Extinction rate of a population with infection, death by crowding and triplet annihilation

Each site of an infinite chain is empty (0) or holds a particle (1). Strings of adjacent sites change as follows:
1 → 0 at rate 1
10 → 11 and 01 → 11 at rate 0.5 each
111 → 101 at rate 0.5
111 → 000 at rate 0.25
Bound the gap α above the empty state: the supremum of the rates at which the mean particle number decays exponentially from every finite start.

Bounds are rounded outwards (lower ones down, upper ones up). The percentage width comes from the printed bounds.

Let [w] count the occurrences of a pattern w, with * for any site, and let a prime denote the expected rate of change. Empty sites can be eliminated, as in [10] = [1] − [11]. Then
[1]′ = −[11] − 1.25[111]
[11]′ = [1] − 3[11] + [1*1] − 2.5[111] − 0.5[1111]
[1*1]′ = [11] − 2[1*1] − 1.25[111] + [1**1] − 0.5[1*11] − 0.5[11*1] − 1.5[1111] − 0.25[1*111] − 0.25[111*1]
[111]′ = [11] + [1*1] − 5.75[111] + 0.5[1*11] + 0.5[11*1] − 2.5[1111] − 0.5[11111]

Lower bounds. These equations need not close. It is enough to find a combination F, at least a multiple of the particle number, with F′ ≤ −γF in every finite configuration; then α ≥ γ.
- F = [1] has F′ = −[11] − 1.25[111]. On the configurations 1, 11, 101, 111, 1001, 1011, 1101, 1111, −F′/F is 0, 0.50, 0, 1.08, 0, 0.33, 0.33, 1.38. In general −F′ = [11] + 1.25[111] ≥ 0, which does not show decay.
- F = 50[1] − 19[11] = 31[1] + 19[01] has F′ = −19[1] + 7[11] − 19[1*1] − 15[111] + 9.5[1111]. On the configurations 1, 11, 101, 111, 1001, 1011, 1101, 1111, −F′/F is 0.38, 0.38, 0.57, 0.69, 0.38, 0.53, 0.53, 0.79. In general −F′ − 0.38F = 0.22[11] + 19[101] + 24.5[111] + 9.5[0111] ≥ 0, so α ≥ 0.38.
- F = 30[1] − 13[11] − 6[1*1] + 3[111] = 14[1] + 10[01] + 6[001] + 3[011] has F′ = −13[1] + 6[11] + 2[1*1] − 14.75[111] − 6[1**1] + 4.5[1*11] + 4.5[11*1] + 8[1111] + 1.5[1*111] + 1.5[111*1] − 1.5[11111]. On the configurations 1, 11, 101, 111, 1001, 1011, 1101, 1111, −F′/F is 0.43, 0.43, 0.44, 0.65, 0.53, 0.46, 0.46, 0.65. In general −F′ − 0.42F = 0.13[1] + 0.79[101] + 1.24[111] + 0.27[0010] + 11[0111] + 6[1001] + 1.23[1011] + 1.5[00111] + 1.5[01101] + 1.5[01111] ≥ 0, so α ≥ 0.42.

Upper bounds. Ending the process once its particles span more than 3 sites only speeds the decay. The shapes 1, 11, 101, 111 then have the generator G = [[−2,1,0,0], [2,−3,0,1], [2,0,−4,1], [0,2,1.5,−4.75]]. The vector f = (37, 48, 33, 36) has −Gf = (26, 34, 22, 25.5) ≤ 0.709f, so α ≤ 0.709. Widths 2, 4, 6, 9, 12 with f optimized give 1.00, 0.585, 0.506, 0.4835, 0.48037 (the last in 4 s).

An F with F′ ≥ −γF likewise gives α ≤ γ. Linear programs over the patterns up to each length, verified in integers, give:
length | α ≥ | α ≤ | seconds
1 | none | 2.25 | 0.2
2 | 0.381 | 0.879 | 0.2
3 | 0.432 | 0.652 | 0.2
4 | 0.4739 | 0.544 | 0.2
5 | 0.4786 | 0.508 | 0.3
6 | 0.47967 | 0.493 | 0.7
8 | 0.47989 | 0.4830 | 13

So 0.47989 ≤ α ≤ 0.48037, a width of 0.10% of the upper bound. Of the lengths tried, 2 is the first to prove exponential extinction.